Inner projections for two particles on a 3-sphere, with Lorentzian repulsion

Two spin-½ fermions on the surface of a 3-sphere in ℝ⁴ have H = −½(∇₁² + ∇₂²) + V, with V = 20/(0.25 + r²) along the chord r, for unit radius. E is the second level of symmetry ³D°, whose states are functions of r times (x₁y₂ − x₂y₁)(z₁ + z₂) + (x₁z₂ − x₂z₁)(y₁ + y₂).

Bounds are rounded outwards (lower ones down, upper ones up). Gaps come from the printed numbers.

Write the state as f(r) times the free state with orbital momenta 1 and 2. On f, H = 11/2 + K + V, and means ⟨…⟩ have the weight r⁴(4 − r²)^(5/2) on [0, 2]. Here Krᵏ = ¼k(k + 10) rᵏ − k(k + 3) rᵏ⁻², so Kr² = −10 + 6r² and Kr³ = −18r + (39/4)r³. Its levels are 0, 6, 14, 24, 36, … ⟨Krᵏ⟩ = 0 and ⟨r⟩ = μ = (8192/2079)/π ≈ 1.254254 give ⟨r²⟩ = 5/3, ⟨r³⟩ = (24/13)μ, ⟨r⁴⟩ = 10/3, ⟨r⁵⟩ = (256/65)μ, ⟨r⁶⟩ = 15/2, ⟨r⁷⟩ = (2048/221)μ and ⟨r⁸⟩ = 55/3.

Schwarz's inequality gives V ≥ |g⟩⟨g|/⟨g²/V⟩ for any g. Choosing g = (K − ε)f makes this weaker repulsion solvable: it lifts as many of K's levels above ε as the quadratic form G = ⟨fg⟩ + ⟨g²/V⟩ has negative directions. Try f = 1 − (3/5)r², with Kf = 6 − (18/5)r² and 1/V = (0.25 + r²)/20:
⟨f²⟩ = ⟨1 − (6/5)r² + (9/25)r⁴⟩ = 1 − 2 + 6/5 = 1/5
⟨(0.25 + r²)f²⟩ = ⟨1/4 + (7/10)r² − (111/100)r⁴ + (9/25)r⁶⟩ = 1/4 + 7/6 − 37/10 + 27/10 = 5/12.
So G = (1/48)(ε − 6)² − (1/5)(ε − 6), negative from 6.000 to 15.600. K's next level is 14, so this proves only E − 11/2 ≥ 14.

At ε = 17.89, two of three levels must be lifted:
f = 1 − 1.6r² + 0.746r³
g = −1.89 − 13.428r + 19.024r² − 6.07244r³
⟨fg⟩ ≈ −0.2892
⟨g²/V⟩ ≈ 0.1623;
f = 1 − 4.23r² + 2.49r³
g = 24.41 − 44.82r + 50.2947r² − 20.2686r³
⟨fg⟩ ≈ −4.78347
⟨g²/V⟩ ≈ 4.77916.
G ≈ [[−0.1269, −0.000280], [−0.000280, −0.00431]] is negative definite, so E − 11/2 ≥ 17.89. Bazley's projection on 2, 3, 4, 8 and 16 of K's eigenfunctions gives 14.000, 18.031, 18.0780, 18.0806196 and 18.080622179.

Building f from the first n of 1, r², r³, …, with Rayleigh–Ritz in the same, encloses E − 11/2. Gaps are relative to V's shift of this level, about 12.1.
n | lower | upper | gap | time
3 | 17.89 | 18.41 | 4.3% | 10 ms
4 | 18.0761 | 18.0844 | 0.069% | 20 ms
6 | 18.0806211 | 18.0806226 | 1.2×10⁻⁵% | 20 ms
8 | 18.0806221749 | 18.0806221810 | 5.0×10⁻⁸% | 40 ms
So, with Bazley's lower bound, 23.580622179 ≤ E ≤ 23.5806221810.